Order of two Bloch levels at Γ in a square lattice with plane group p4

A particle in the infinite continuum has H = −∇² + V, with

V = 0.5 C₁ − 0.4 C₂
C₁ = cos x + cos y
C₂ = cos(2x + y) + cos(x − 2y)

Lengths are in units of a/2π and energies of (2πħ/a)²/2m, for a square of side a. Reciprocal vectors G = (h, j) have integer entries, and |G|² = h² + j².

At Bloch vector k = (0, 0), sector A is even under (x, y) → (−y, x). Sector B is odd under (−y, x). Bound their lowest levels, E_A and E_B, and Δ = E_B − E_A.

Bounds are rounded outwards (lower ones down, upper ones up). Percentages and bounds on Δ come from the printed numbers.

Term by term V ≥ −(0.5×2 + 0.4×2) = −1.8, and subdividing the cell proves V ≥ v = −1.13.

Sector A has symmetrized waves of kinetic energy 0, 1, 2, …, of which seven are needed.

function | kinetic energy t | mean square
f₁ = 1 | 0 | 1
f₂ = cos x + cos y | 1 | 1
f₃ = cos x cos y | 2 | 1/4
f₄ = cos 2x + cos 2y | 4 | 1
f₅ = cos(2x + y) + cos(x − 2y) | 5 | 1
f₆ = cos 2x cos 2y | 8 | 1/4
f₇ = cos(3x + y) + cos(x − 3y) | 10 | 1

C₁f₁ = f₂
C₂f₁ = f₅
Vf₁ = 0.5 f₂ − 0.4 f₅
C₁f₂ = f₁ + 2 f₃ + (1/2) f₄
C₂f₂ = f₃ + (1/2) f₄ + f₆ + (1/2) f₇
Vf₂ = 0.5 f₁ + 0.6 f₃ + 0.05 f₄ − 0.4 f₆ − 0.2 f₇

So f₁ has energy θ = 0, and squared couplings (after normalization) w₂ = 0.5² = 0.25 and w₅ = 0.4² = 0.16. Orthogonal to f₁ and f₂, H ≥ t + v ≥ 2 − 1.13 = 0.87. So E = −0.254 is a lower bound if the Schur complement of H − E on f₁ and f₂ is nonnegative. Each other function lowers that by at most the product of its couplings over t + v − E, which leaves [[a, b], [b, c]], with
a = 0.254 − 0.16/4.124 ≥ 0.2152
c = 1.254 − 0.09/1.124 − 0.0025/3.124 − 0.04/7.124 − 0.04/9.124 ≥ 1.1631
b = 0.5
As a > 0 and ac ≥ b², E_A ≥ −0.254. From above, f₁ + u f₂ has energy (u + u²)/(1 + u²), and u = −0.41 gives E_A ≤ −0.207.

Sector B starts at t = 1, 2, 4, …, of which ten are needed.

function | t | mean square
g₁ = cos x − cos y | 1 | 1
g₂ = sin x sin y | 2 | 1/4
g₃ = cos 2x − cos 2y | 4 | 1
g₄ = cos(2x + y) − cos(x − 2y) | 5 | 1
g₅ = cos(2x − y) − cos(x + 2y) | 5 | 1
g₆ = sin 2x sin 2y | 8 | 1/4
g₇ = cos 3x − cos 3y | 9 | 1
g₈ = cos(3x + y) − cos(x − 3y) | 10 | 1
g₉ = cos(3x − 2y) − cos(2x + 3y) | 13 | 1
g₁₀ = cos(4x + y) − cos(x − 4y) | 17 | 1

C₁g₁ = (1/2) g₃
C₂g₁ = −g₂ − (1/2) g₃ + g₆ + (1/2) g₈
Vg₁ = 0.4 g₂ + 0.45 g₃ − 0.4 g₆ − 0.2 g₈
C₁g₃ = (1/2) g₁ + (1/2) g₄ + (1/2) g₅ + (1/2) g₇
C₂g₃ = −(1/2) g₁ − (1/2) g₅ + (1/2) g₉ + (1/2) g₁₀
Vg₃ = 0.45 g₁ + 0.25 g₄ + 0.45 g₅ + 0.25 g₇ − 0.2 g₉ − 0.2 g₁₀

Here θ = 1, and w₂ = 0.4²/4 = 0.04, w₃ = 0.45² = 0.2025, w₆ = 0.4²/4 = 0.04 and w₈ = 0.2² = 0.04. Keeping g₁ and g₃, with E = 0.695 below 2 − 1.13:
a = 0.305 − 0.04/0.175 − 0.04/6.175 − 0.04/8.175 ≥ 0.065
c = 3.305 − 0.265/3.175 − 0.0625/7.175 − 0.04/11.175 − 0.04/15.175 ≥ 3.2066
b = 0.45
As a > 0 and ac ≥ b², E_B ≥ 0.695. From above, g₁ + u g₃ has energy (1 + 0.9 u + 4 u²)/(1 + u²), and u = −0.15 gives E_B ≤ 0.934.

So far 0.902 ≤ Δ ≤ 1.188, which already puts A lower. Now let P project on a sector's n functions of least kinetic energy, listed above or not. Ritz's upper bound ignores the rest. Schur's lower bound keeps the couplings to them, but lowers V to −1.13 among them. Aronszajn's lowers W = V + 1.13 ≥ 0 to WP(PWP)⁻¹PW, and also bounds the second level, which Temple's inequality needs.

sector | n | Ritz (upper) | Schur | Aronszajn | Temple | (upper − best lower)/splitting | time
A | 1 | 0.00 | −0.59 | −0.47 | −0.82 | 42% | 3 ms
A | 3 | −0.213 | −0.246 | −0.245 | −0.320 | 2.8% | 3 ms
A | 7 | −0.2384 | −0.2396 | −0.2396 | −0.2460 | 0.11% | 3 ms
A | 16 | −0.2394563 | −0.2394664 | −0.2394663 | −0.2396008 | 0.00089% | 3 ms
B | 1 | 1.00 | 0.68 | 0.71 | −3.31 | 26% | 3 ms
B | 3 | 0.899 | 0.879 | 0.881 | 0.800 | 1.6% | 3 ms
B | 7 | 0.8883 | 0.8831 | 0.8832 | 0.8483 | 0.45% | 3 ms
B | 17 | 0.8837832 | 0.8837812 | 0.8837812 | 0.8837384 | 0.00018% | 4 ms

Hence 1.1232375 ≤ Δ ≤ 1.1232495, and A is lower. Among all the levels at this k (uncertified), E_A is band 1 and E_B is band 4.

First-order perturbation theory gives Δ = 1. Second order gives 0 − 0.25/1 − 0.16/5 ≈ −0.2820 for A, which is provably too low, by about 3.8% of |Δ|. For B it gives 1 − 0.04/1 − 0.2025/3 − 0.04/7 − 0.04/9 ≈ 0.8823, which is provably too low, by about 0.13% of |Δ|.

Against E_B ≈ 0.883781 (from a more precise calculation), at n = 7 the Ritz value, 0.888296, is 0.004515 too high and the Schur bound, 0.883175, is 0.000606 too low. The omitted part of the state has mean kinetic energy 10.2 and mean potential −0.1 (uncertified), where the bound assumes −1.13. Giving every omitted function the least of their kinetic energies, 10, makes the Schur bound 0.883005, which multiplies its error by 1.3. Using the floor −1.8 instead makes the Schur bound 0.882716, which multiplies its error by 1.8.